The mixture A₅B in a one-dimensional trap, with contact forces

Five bosons A of mass 1 and one particle B of mass 1 move in ℝ, each with p²/2m + ½mx² (ħ = ω = 1). A pair at distance r has V = −0.5δ(r) for AA and V = −2δ(r) for AB. E is the ground-state energy.

Bounds, including those on the pairs' levels, are rounded outwards (lower ones down, upper ones up). The gap and percentages come from the printed numbers.

The total mass is 5 + 1 = 6. Post's identity makes H − 1/2 a sum of pair terms ½wp² + ½kr² + V, with k = mm′/6 and w = (m + m′)²/(6mm′). For gδ(r) the lowest level is η√(wk), where 2Γ(¾ − η/2)/Γ(¼ − η/2) = −γ and γ = g/(w³k)^¼.
pair | number | k | w | √(wk) | γ | η | level ≥
AA | 10 | 1/6 | 2/3 | 0.3333 | −1.0607 | −0.4153 | −0.1385
AB | 5 | 1/6 | 2/3 | 0.33333 | −4.24264 | −8.98618 | −2.9954
So E ≥ 0.5 − 10 × 0.1385 − 5 × 2.9954 = −15.8620.

The internal kinetic energy of A₅ can be reshared, since any normalized mix of pᵢ − P/N, pⱼ − P′/N′ and two species' relative momentum is conjugate to r, with P and P′ their total momenta. A share s from N bosons of total mass M gives like pairs w = 4s/M, and n unlike pairs √w = Σ√(s(N − 1)²/Mn) + √((M + M′)²/6MM′n). A gives 0.45 (was 5/6) to AA and 0.55 (was 1/6) to AB (7 ms to optimize).
pair | w, rounded down | √(wk) | γ | η | level ≥
AA | 0.45 × 4/5 ≥ 0.36000 | 0.24495 | −1.683763 | −1.34053 | −0.3284
AB | [√(0.55 × 16/25) + √(6/25)]² ≥ 1.1733 | 0.44221 | −2.776585 | −3.82313 | −1.6907
Now E ≥ 0.5 − 10 × 0.3284 − 5 × 1.6907 = −11.2375.

From above take exp(−½Σar²), with a = 0.77 for AA and 1.7 for AB. A pair has ⟨r²⟩ = (1/2)R and ⟨δ⟩ = 1/√(πR), where R is its resistance in a network of conductances a. Modes within A have stiffness 5 × 0.77 + 1 × 1.7 = 5.55. Energies are rounded up.
pair | R | (1/4)a(1/m + 1/m′) | (1/4)kR | ⟨V⟩ | all such pairs
AA | 2/5.55 ≈ 0.36036 | 0.3850 | 0.0151 | −0.4699 | −0.6980
AB | (4/5)/5.55 + 1/8.500 ≈ 0.2618 | 0.8500 | 0.0110 | −2.2053 | −6.7215
With the centre of mass, E ≤ −6.9195.

So −11.2375 ≤ E ≤ −6.9195. The gap 4.3180 is 28% of the trial state's Σ|⟨V⟩| = 15.7, and resharing closed 52% of Post's. Gaussians of the unrounded widths overshoot the reshared levels by totals of 1.2335 for AA and 3.0843 for AB, leaving 0.0002 for the trial state's extra kinetic energy and rounding.

Changing only AB gives:
V for AB | A's share to AB | Post | reshared | upper
2δ(r) | 0.09 | 1.223 | 1.268 | 3.694
−δ(r) | 0.34 | −4.549 | −4.100 | −2.307
−4δ(r) | 0.74 | −60.880 | −34.239 | −21.596